Lower bounds from spin-reflection positivity for a C₁₀H₁₀ non-Kekulé diradical with one square in the Pariser–Parr–Pople model

The molecule is C₁₀H₁₀, with the SMILES [CH2]C(=C)C=CC1=C([CH2])C=C1. Its 10 carbons, numbered in that order, have one π orbital each, and the 10 bonds are 1–2–3, 4–5–6–7–8, 9–10, 2–4, 6–10 and 7–9. The Hamiltonian is H = −t Σ hᵢⱼ + U Σ nᵢ↑nᵢ↓ + Σ Vᵢⱼ(nᵢ − 1)(nⱼ − 1), where hᵢⱼ = Σσ (c†ᵢσ cⱼσ + h.c.) hops along a bond. Here t = 2.4 eV and U = 11.13 eV. The geometry is idealized as flat, with bonds of 1.4 Å, regular rings, radial bonds from the rings and 120° angles in the chains; 1–2–4–5, 2–4–5–6 and 4–5–6–7 are trans. The last sum has each pair of atoms once. At r Å apart, Vᵢⱼ is the Mataga–Nishimoto form U/(1 + Ur/14.4) rounded to 0.01 eV, which at the shortest distances gives 5.35 eV at 1.40 Å, 4.40 eV at 1.98 Å and 3.87 eV at 2.425 Å.

E(M) is the lowest energy of this finite lattice model with 10 π electrons and Sᶻ = M, that is, with total spin at least M. We certify these energies and the spin gap.

Bounds are rounded outwards (lower ones down, upper ones up), unless marked ≈. Differences and percentages come from the printed numbers, and errors marked < are rounded up.

Atoms 1, 3, 4, 6, 8 and 9 form one sublattice, against four in the other, and we start from half the difference, M = 1. Exchange particles and holes for the down spins, with a sign on one sublattice. A state becomes a 210×210 matrix W, indexed by the occupations a of six up electrons and b of six down holes. H acts as L(W) = TW + WT + D∘W, where T is the spinless hopping, ∘ multiplies entries, and D(a, b) = ½Σᵢⱼ Vᵢⱼ(aᵢ − bᵢ)(aⱼ − bⱼ) with Vᵢᵢ = 11.13 eV. Moving one electron from atom 1 to 2 costs D = 11.13 − 5.35 = 5.78 eV. The matrix V has no eigenvalue below 4.55 eV, so the cross term −a·Vb is minus a Gram matrix.

Replacing a Hermitian W by |W| can't raise that term and changes no other, so some lowest state has W₀ ⪰ 0 (Lieb). If W ≻ 0 and L(W) ⪰ eW, then E(1) tr(W₀W) = tr(W₀L(W)) ≥ e tr(W₀W). This matrix form of Barta's bound needs only 210×210 factorizations for 44,100 amplitudes. The Hückel levels are ±5.505, ±4.386, ±2.400, ±1.515 and 0 (twice) eV. W = 1 has L(W) = 2T, so the lowest six give e ≈ 2×(−13.806) = −27.612 eV. The best determinant found gives −15.16390 eV and a converged Lanczos vector −16.76233 eV. Errors below are measured from the latter, as shares of the correlation energy between the two, 1.59843 eV.

The matrix exp(−βT) is a projected spin-density-wave state, and multiplying its entries by exp(−gD), a Jastrow factor, keeps it positive (β and g are in 1/eV). With tr W² = 1 and δ = 10⁻⁷ added to the diagonal, the largest e and the Rayleigh quotient bracket E(1) (a dash is below −100):

β | g = 0 | g = 0.02 | g = 0.05 | g = 0.07 | g = 0.1
0.15 | [−20.1, −12.4] | [−20.6, −11.7] | [−21.4, −10.5] | [−21.8, −9.7] | [−22.5, −8.5]
0.3 | [−64, −15.1] | [−25.0, −15.1] | [−18.5, −14.7] | [−19.0, −14.1] | [−19.9, −13.1]
0.4 | [–, −15.1] | [−52, −15.5] | [−18.3, −15.6] | [−18.1, −15.3] | [−19.0, −14.5]
0.7 | [–, −14.4] | [–, −15.3] | [−32, −16.10] | [−21.6, −16.27] | [−18.8, −16.04]
1.5 | [–, −13.6] | [–, −14.7] | [−56, −15.84] | [−40, −16.25] | [−31, −16.37]
3 | [–, −13.4] | [–, −14.5] | [−85, −15.7] | [−69, −16.16] | [−56, −16.33]

The best lower bound here, at β = 0.4 and g = 0.07, errs by 84%, and the best upper bound, at β = 1.5 and g = 0.1, by 25%. The latter state's own lower bound is worse than that of W = 1. Lanczos vectors grown from W = 1 needn't be positive, so δ is tuned for their lower bounds.

steps | least eigenvalue of W | δ | E(1) ≥ | error | E(1) ≤ | error
4 | −0.03 | 0.1 | −20.45 | 231% | −14.324 | 153%
8 | −0.02 | 0.1 | −19.03 | 142% | −16.289 | 30%
12 | −0.02 | 0.1 | −21.68 | 308% | −16.708 | 3.4%
16 | −0.001 | 0.003 | −19.34 | 161% | −16.7592 | 0.20%
24 | −9×10⁻⁵ | 3×10⁻⁴ | −18.76 | 125% | −16.76230 | 0.0019%
32 | −9×10⁻⁶ | 10⁻⁴ | −17.06 | 19% | −16.76233 | <0.0007%

After 94 Lanczos steps, W's eigenvalues begin 0.868, 0.274, 0.206, 0.159 and 0.155, and one of the 210 is below 10⁻⁷. With δ = 10⁻⁹ it proves −16.76235 ≤ E(1) ≤ −16.76233 eV, in 0.4 s. Other sectors go the same way.

M | size of W | free electrons | E(M) ≥ | E(M) ≤ | E(M) − E(M − 1)
0 | 252 | −27.612 | −16.7624 | −16.7623 | –
1 | 210 | −27.612 | −16.7624 | −16.7623 | [−0.0001, 0.0001]
2 | 120 | −24.582 | −14.9595 | −14.9594 | [1.8028, 1.8030]
3 | 45 | −19.782 | −12.0867 | −12.0866 | [2.8727, 2.8729]
4 | 10 | −11.010 | −6.7263 | −6.7262 | [5.3603, 5.3605]
5 | 1 | 0.000 | 0.0000 | 0.0000 | [6.7262, 6.7263]

So E(1) belongs to a triplet, no state lies more than 0.0001 eV below it, and the lowest state of higher spin is 1.8028 to 1.8030 eV above it, against 3.030 eV for free electrons.